Anticommuting sets for the transverse-field Ising model on a graph of five sites and five bonds

Each site has a spin ½ with Pauli matrices X, Y, Z, and a string is a product of these. Enclose the lowest eigenvalue E₀ of
  (a) H = 4Z₁Z₂ + 2Z₁Z₃ + 2Z₂Z₃ + 2Z₃Z₄ + 2Z₄Z₅ − 5X₁ − 5X₂ − X₃ − 5X₄ − 5X₅
  (b) H = −3Z₁Z₂ + 3Z₁Z₃ + 3Z₂Z₃ − 3Z₃Z₄ + 2Z₄Z₅ − 5X₁ − 5X₂ − 2X₃ − 4X₄ − 2X₅

Bounds are rounded outwards (lower ones down, upper ones up). Percentages come from the rounded numbers as printed.

(a) Giving each term its own lowest eigenvalue, E₀ ≥ −33. These terms anticommute:
  Z₁Z₂ with X₁, X₂
  Z₁Z₃ with X₁, X₃
  Z₂Z₃ with X₂, X₃
  Z₃Z₄ with X₃, X₄
  Z₄Z₅ with X₄, X₅
A sum Σ aP of mutually anticommuting strings squares to Σ a², so it is at least −√(Σ a²). Splitting the terms into such groups,
  −5X₁ + 4Z₁Z₂ ≥ −√(25 + 16) = −√41
  −5X₂ + 2Z₂Z₃ ≥ −√(25 + 4) = −√29
  −X₃ + 2Z₁Z₃ ≥ −√(1 + 4) = −√5
  −5X₄ + 2Z₃Z₄ ≥ −√(25 + 4) = −√29
  −5X₅ + 2Z₄Z₅ ≥ −√(25 + 4) = −√29
and E₀ ≥ −√5 − 3√29 − √41 ≥ −24.7947.

Putting a = ⟨P⟩ gives Σ⟨P⟩² ≤ 1 on any such set. These inequalities can be added with weights, even where the sets overlap. The weighted sets
  4 × {Z₁Z₂, X₁}
  3 × {Z₁Z₂, X₂}
  2 × {Z₁Z₃, X₁}
  1 × {Z₁Z₃, X₃}
  3 × {Z₂Z₃, X₂}
  5 × {Z₃Z₄, X₄}
  5 × {Z₄Z₅, X₅}
add up to 7⟨Z₁Z₂⟩² + 3⟨Z₁Z₃⟩² + 3⟨Z₂Z₃⟩² + 5⟨Z₃Z₄⟩² + 5⟨Z₄Z₅⟩² + 6⟨X₁⟩² + 6⟨X₂⟩² + ⟨X₃⟩² + 5⟨X₄⟩² + 5⟨X₅⟩² ≤ 23. By Cauchy–Schwarz, with each squared coupling divided by its coefficient in that sum,
  ⟨H⟩² ≤ 23·(16/7 + 4/3 + 4/3 + 4/5 + 4/5 + 25/6 + 25/6 + 1 + 25/5 + 25/5) = 20838/35,
so E₀ ≥ −24.4003.

For an upper bound, start from the state with X₁ = X₂ = X₃ = X₄ = X₅ = 1. With c = cos θ and s = sin θ, U = exp(iθG/2) has U†PU = cP + i·sPG if P anticommutes with G. Apply U in turn for
  G = Z₁Y₂, c₁ = 12/13, s₁ = −5/13
  G = Y₃Z₄, c₂ = 24/25, s₂ = −7/25
  G = Y₂Z₃, c₃ = 24/25, s₃ = −7/25
  G = Z₄Y₅, c₄ = 40/41, s₄ = −9/41
Only products of the fixed strings have nonzero means in the starting state, so ⟨Z₁Z₂⟩ = s₁c₃ = −24/65, ⟨Z₁Z₃⟩ = 0, ⟨Z₂Z₃⟩ = c₁s₃ = −84/325, ⟨Z₃Z₄⟩ = s₂ = −7/25, ⟨Z₄Z₅⟩ = s₄ = −9/41, ⟨X₁⟩ = c₁ = 12/13, ⟨X₂⟩ = c₁c₃ = 288/325, ⟨X₃⟩ = c₂c₃ = 576/625, ⟨X₄⟩ = c₂c₄ = 192/205, ⟨X₅⟩ = c₄ = 40/41. This gives ⟨H⟩ = 4·(−24/65) + 2·(−84/325) + 2·(−7/25) + 2·(−9/41) − 5·(12/13) − 5·(288/325) − 576/625 − 5·(192/205) − 5·(40/41) = −22.5216.

Hence −24.4003 ≤ E₀ ≤ −22.5216, a gap of 8.3% of the trial energy's depth below the spectrum's mean (at 0). Numerically (uncertified) E₀ ≈ −22.6120, so the lower bound has 95% of the slack. In the numerical ground state the sets have Σ⟨P⟩² ≈ 0.95, 0.95, 0.88, 0.85, 0.88, 0.97, 1.00. Equality in the bound would need, among other things, ⟨Z₁Z₃⟩ ≈ −0.63, ⟨Z₂Z₃⟩ ≈ −0.63 and ⟨Z₁Z₂⟩ ≈ −0.54, where that state has −0.15, −0.15 and −0.31.

(b) Term by term, E₀ ≥ −32. Grouping the terms,
  −5X₁ − 3Z₁Z₂ ≥ −√(25 + 9) = −√34
  −5X₂ + 3Z₂Z₃ ≥ −√(25 + 9) = −√34
  −2X₃ + 3Z₁Z₃ ≥ −√(4 + 9) = −√13
  −4X₄ − 3Z₃Z₄ ≥ −√(16 + 9) = −5
  −2X₅ + 2Z₄Z₅ ≥ −√(4 + 4) = −2√2
and E₀ ≥ −5 − 2√2 − √13 − 2√34 ≥ −23.0959.

The weighted sets
  4 × {Z₁Z₂, X₁}
  2 × {Z₁Z₂, X₂}
  4 × {Z₁Z₃, X₁}
  2 × {Z₁Z₃, X₃}
  6 × {Z₂Z₃, X₂}
  1 × {Z₃Z₄, X₃}
  5 × {Z₃Z₄, X₄}
  1 × {Z₄Z₅, X₄}
  3 × {Z₄Z₅, X₅}
add up to 6⟨Z₁Z₂⟩² + 6⟨Z₁Z₃⟩² + 6⟨Z₂Z₃⟩² + 6⟨Z₃Z₄⟩² + 4⟨Z₄Z₅⟩² + 8⟨X₁⟩² + 8⟨X₂⟩² + 3⟨X₃⟩² + 6⟨X₄⟩² + 3⟨X₅⟩² ≤ 28. By Cauchy–Schwarz,
  ⟨H⟩² ≤ 28·(9/6 + 9/6 + 9/6 + 9/6 + 4/4 + 25/8 + 25/8 + 4/3 + 16/6 + 4/3) = 1561/3,
so E₀ ≥ −22.8109.

For an upper bound, start from the state with X₁ = X₂ = X₃ = X₄ = X₅ = 1. Apply U in turn for
  G = Y₃Z₄, c₁ = 15/17, s₁ = 8/17
  G = Y₂Z₃, c₂ = 12/13, s₂ = −5/13
  G = Y₁Z₃, c₃ = 4/5, s₃ = −3/5
  G = Z₁Y₂, c₄ = 24/25, s₄ = 7/25
Then ⟨Z₁Z₂⟩ = s₂s₃c₄ + c₂s₄ = 12/25, ⟨Z₁Z₃⟩ = s₃ = −3/5, ⟨Z₂Z₃⟩ = s₂c₄ + c₂s₃s₄ = −852/1625, ⟨Z₃Z₄⟩ = s₁ = 8/17, ⟨Z₄Z₅⟩ = 0, ⟨X₁⟩ = c₃c₄ = 96/125, ⟨X₂⟩ = c₂c₄ − s₂s₃s₄ = 267/325, ⟨X₃⟩ = c₁c₂c₃ = 144/221, ⟨X₄⟩ = c₁ = 15/17, ⟨X₅⟩ = 1. This gives ⟨H⟩ = −3·(12/25) + 3·(−3/5) + 3·(−852/1625) − 3·(8/17) − 5·(96/125) − 5·(267/325) − 2·(144/221) − 4·(15/17) − 2 ≤ −21.0049.

Hence −22.8109 ≤ E₀ ≤ −21.0049, a gap of 8.6% of the trial energy's depth below the spectrum's mean (at 0). Numerically E₀ ≈ −21.4672, so the lower bound has 74% of the slack. In the ground state the sets have Σ⟨P⟩² ≈ 0.86, 0.86, 0.95, 0.73, 0.95, 0.68, 0.93, 0.80, 0.97. Equality in the bound would need, among other things, ⟨Z₄Z₅⟩ ≈ −0.61, ⟨X₃⟩ ≈ 0.82 and ⟨Z₁Z₂⟩ ≈ 0.61, where that state has −0.40, 0.63 and 0.49.